12 + 8 unequal charges on the sphere S² with the Gaussian core exp(−3r²)

20 classical particles lie on the unit sphere in ℝ³: 12 of kind A with charge q = 1 and 8 of kind B with charge q = 10. A pair at chord distance r has the energy qq′ times exp(−3r²). Enclose the lowest total energy E₀.

Bounds are rounded outwards (lower ones down, upper ones up). Unless stated otherwise, gaps come from the printed bounds, and shares of the gap are rounded so that they add up.

With t = x·y = 1 − r²/2, two unit charges have f(t) = exp(6t − 6). The zonal polynomials of S² are P₁ = t, P₂ = (3t² − 1)/2, P₃ = (5t³ − 3t)/2, P₄ = (35t⁴ − 30t² + 3)/8, … By the addition theorem, Σ_ij z_i z_j P_k(t_ij) ≥ 0 for any weights z.

First take z = q. Then any h = Σ c_k P_k ≤ f with c₁, c₂, … ≥ 0 gives E₀ ≥ [8464c₀ − 812h(1)]/2, as Σq = 92 and Σq² = 812. That is the Delsarte–Yudin problem for M = 2116/203 ≈ 10.424 equal particles. If their low multipoles vanished, a particle's partners would have Σ t^j = M⟨t^j⟩ − 1, with the uniform average ⟨t^j⟩, that is −1, 2.4745, −1, 1.0847, −1, … The best h of degree m touches f at the nodes t of their Gauss or Radau rule, with weights w, and proves 406 Σ w f. The table uses the unrounded t and w.
m | t (w) | f(t) | lower bound
1 | −0.106 (9.42) | 0.001311 | 5.0
2 | −1 (2.25), 0.175 (7.17) | 6.144×10⁻⁶, 0.007085 | 20.6
3 | −0.659 (4.25), 0.348 (5.18) | 4.741×10⁻⁵, 0.02001 | 42.1
4 | −1 (0.68), −0.524 (4.04), 0.382 (4.71) | 6.144×10⁻⁶, 0.0001068, 0.02447 | 46.9

A single h touches f at the same t for all pairs, whatever their charges. Instead give pairs of the kinds a and b their own h_ab = c_ab + Σ G_k[a, b] P_k ≤ f. If the matrices G_k are positive semidefinite, each multipole term T_k = ½ Σ_ij q_i q_j G_k[a_i, a_j] P_k(t_ij) is nonnegative, and E is a constant plus Σ_pairs qq′(f − h_ab) + Σ T_k. A certificate of degree 4, checked in interval arithmetic, is
h_AA = 0.053051 + 0.2008 P₁ + 0.21859 P₂ + 0.19621 P₃ + 0.12536 P₄
h_AB = 0.049904 + 0.12588 P₁ + 0.12872 P₂ + 0.08563 P₃ + 0.03289 P₄
h_BB = 0.033781 + 0.07892 P₁ + 0.0758 P₂ + 0.04083 P₃ + 0.01017 P₄
The G_k pass an exact positivity test, with determinants 1.4×10⁻⁶, 2.8×10⁻⁷, 0.00068, 0.00019. The constant is qq′c_ab for each pair, less ½q² Σ_k G_k[a, a] for each particle:
E₀ ≥ 66 × 0.053051 + 960 × 0.049904 + 2800 × 0.033781 − 6 × 0.74096 − 400 × 0.20572 = 59.262246.

Semidefinite programs give the best certificates. The middle columns are the dual optimum's nearest shell with at least 0.05 partners, as t (partners), and are uncertified.
degree | A around A | A around B | B around B | lower bound | seconds
1 | 0.059 (11) | −0.036 (12) | −0.132 (7) | 5.2 | 0.07
2 | 0.414 (9.66) | 0.274 (8.65) | 0.137 (5.43) | 22.8 | 0.1
4 | 0.785 (9.15) | 0.502 (3.89) | 0.328 (3.99) | 59.27 | 0.2
5 | 0.867 (5.97) | 0.487 (4.92) | 0.331 (3.76) | 61.69 | 0.2
7 | 0.9 (5) | 0.505 (3.52) | 0.342 (3.9) | 63.39 | 0.3
12 | 1 (1.09) | 0.505 (3.4) | 0.344 (3.91) | 63.60 | 0.7
20 | 1 (0.91) | 0.507 (3.44) | 0.343 (3.89) | 63.63 | 0.9

The best of 800 numerical descents has its nearest pairs in these ranges (up to four in a row).
pairs | t (partners) | energy of all such pairs
A around A | 1 (1.67), 0.89 to 0.86 (1.33), 0.73 (2), 0.49 (1.5) | 16.43
A around B | 0.58 to 0.5 (4.38), 0.28 (0.25), 0.05 to 0.04 (0.5), −0.14 to −0.15 (1.25) | 21.35
B around B | 0.39 to 0.29 (3.5), 0.19 (0.25), −0.41 (0.5), −0.48 (0.5) | 27.12
So 63.63 ≤ E₀ ≤ 64.90. Relative to the upper bound, the gap is 28% with a single h of degree 4, and with matrices 92% at degree 1, 65% at 2, 8.7% at 4, 4.9% at 5, 2.3% at 7, 2.0% at 12 and 2.0% at 20.

From unrounded values, the last gap comes from f − h on BB pairs (33%), f − h on AB pairs (13%), f − h on AA pairs (12%), T₅ (11%) and other terms, each no larger (31% in all). In the degree-20 certificate, the top eigenvectors of G₁, G₂, …, times the charges, weight a B 6.12, 5.63, 4.63, 2.91, 0.63, −1.21, −3.52 times as much as an A, against the charge ratio 10.